Hydrogen in a spherical cavity: local-energy bounds

In atomic units, H = −½∇² − 1/r acts in the 3D continuum region r < 10, with ψ = 0 at r = 10. Bound E, the second level with ℓ = 2, from both sides. Levels are counted within that sector.

Bounds, including intermediate ones, are rounded outwards (lower ones down, upper ones up). Gaps and shortfalls come from the printed numbers.

Removing the wall at r = 10 lowers every level, to the Coulomb level n = 2 + 2 = 4, so E ≥ −1²/(2·4²) = −0.03125. A share 0.37 of the kinetic energy holds −1/r above its level n = 3, −(1/18)/0.37. The other 0.63 sees the empty cavity, whose second level exceeds 0.4135, so E ≥ 0.63·0.4135 − (1/18)/0.37 ≥ 0.1103. The tangent 1/r ≤ 2/r² + 1/8 turns the empty cavity's Bessel order 5/2 into 3/2. That function's second positive zero exceeds 7.725, so E ≥ 7.725²/200 − 1/8 ≥ 0.1733.

Put r = 10x and write the radial function as r² f(x). On 0 < x < 1,
  Hf = [−x f″ − 6f′ − 20f]/(200x).
The boundary condition is f(1) = 0. Any such f with one simple node and a bounded local energy e = Hf/f is the second eigenfunction of H − e, with eigenvalue 0, so E lies between the extremes of e. The node is put at x = 7/12. For e to stay finite, f needs f′(0) = −(10/3)f(0) (the cusp), f″(1) = −6f′(1) and f″(7/12) = −(72/7)f′(7/12).

The simplest choice is f = 13083 − 43610x + 28710x² + 40325x³ − 58380x⁴ + 19872x⁵ = (1 − x)(7 − 12x)(1869 − 1157x − 2243x² + 1656x³). Then e = (3359 − 1897x − 1656x²)/(18690 − 11570x − 22430x² + 16560x³), which is least at x = 1 and greatest near x = 0.71, so −0.1552 ≤ E ≤ 0.232.

Degree 6 allows:
  f = (1 − x)(7 − 12x)(336 − 208x − 571x² + 657x³ − 189x⁴) = 2352 − 7840x + 3987x² + 12952x³ − 20658x⁴ + 11475x⁵ − 2268x⁶,
  f′ = −7840 + 7974x + 38856x² − 82632x³ + 57375x⁴ − 13608x⁵,
  f″ = 7974 + 77712x − 247896x² + 229500x³ − 68040x⁴,
  200x·Hf = 100982x − 390588x² + 484648x³ − 160590x⁴ − 79812x⁵ + 45360x⁶,
  e = (7213 − 8321x − 333x² + 1890x³)/(33600 − 20800x − 57100x² + 65700x³ − 18900x⁴).
Expand both polynomials in x^j(1 − x)^(4 − j):
j | numerator | denominator | ratio
0 | 7213 | 33600 | 0.2147
1 | 20531 | 113600 | 0.1807
2 | 17982 | 82100 | 0.2190
3 | 5113 | 23500 | 0.2176
4 | 449 | 2500 | 0.1796
The denominators are positive, so f has no other zero and e is a weighted mean of the ratios. Rows 4 and 2, rounded outwards, prove 0.1796 ≤ E ≤ 0.2191.

Degree 8 does better:
  f = (1 − x)(7 − 12x)(987 − 611x − 1487x² + 1144x³ + 678x⁴ − 852x⁵ + 216x⁶) = 6909 − 23030x + 13044x² + 28929x³ − 34834x⁴ − 5118x⁵ + 25836x⁶ − 14328x⁷ + 2592x⁸,
  f′ = −23030 + 26088x + 86787x² − 139336x³ − 25590x⁴ + 155016x⁵ − 100296x⁶ + 20736x⁷,
  f″ = 26088 + 173574x − 418008x² − 102360x³ + 775080x⁴ − 601776x⁵ + 145152x⁶,
  200x·Hf = 277984x − 955176x² + 675444x³ + 952580x⁴ − 1602816x⁵ + 686832x⁶ + 16992x⁷ − 51840x⁸,
  e = (9928 − 7166x − 12347x² + 12792x³ − 1356x⁴ − 1080x⁵)/(49350 − 30550x − 74350x² + 57200x³ + 33900x⁴ − 42600x⁵ + 10800x⁶).
Expand both polynomials in x^j(1 − x)^(6 − j):
j | numerator | denominator | ratio
0 | 9928 | 49350 | 0.2012
1 | 52402 | 265550 | 0.1973
2 | 100743 | 513150 | 0.1963
3 | 90304 | 441300 | 0.2046
4 | 40198 | 194150 | 0.2070
5 | 8934 | 42750 | 0.2090
6 | 771 | 3750 | 0.2056
Rows 2 and 5 prove 0.1963 ≤ E ≤ 0.2090. Subdivision sharpens that to 0.1986 ≤ E ≤ 0.2072, with e least near x = 0.25.

The next level in the sector is Δ ≈ 0.319 higher. Polynomials that share a numerical solution's node, near x = 0.5808, are fitted to flatten e about its energy. Checked exactly, they give:
degree | lower | upper | gap/Δ | seconds
7 | 0.1971 | 0.2070 | 0.031 | 0.01
9 | 0.20233 | 0.20259 | 8.2e-4 | 0.02
11 | 0.2024410 | 0.2024450 | 1.3e-5 | 0.02
13 | 0.202442861 | 0.202442906 | 1.4e-7 | 0.04

At E ≈ 0.20244 the eigenfunction's series begins 1 − 3.33x + 1.87x² + 4.07x³ − 4.36x⁴ − 1.55x⁵, and f/6909 begins 1 − 3.33x + 1.89x² + 4.19x³ − 5.04x⁴ − 0.741x⁵. The printed f of degree 8 has ⟨r⟩ ≈ 5.607, against 5.617 for the eigenfunction (both uncertified). Its bounds are 0.027 Δ apart, while its mean energy is only 3.2e-5 Δ below E (from unrounded values). With the node held at 7/12, the fit of degree 13 gives only 0.1985 ≤ E ≤ 0.2071, a gap of 0.027 Δ. The comparison bounds fall short of the best upper bound by 0.73 Δ (free atom), 0.29 Δ (shared kinetic energy) and 0.091 Δ (inverse-square tangent).

Local-energy bounds on the lowest level at four values of ℓ:
ℓ | lower | upper
0 | −0.50000 | −0.49999
1 | −0.11886 | −0.11885
2 | −0.00710 | −0.00709
3 | 0.08824 | 0.08825
So E lies above the lowest levels of ℓ = 0, 1, 2 and 3.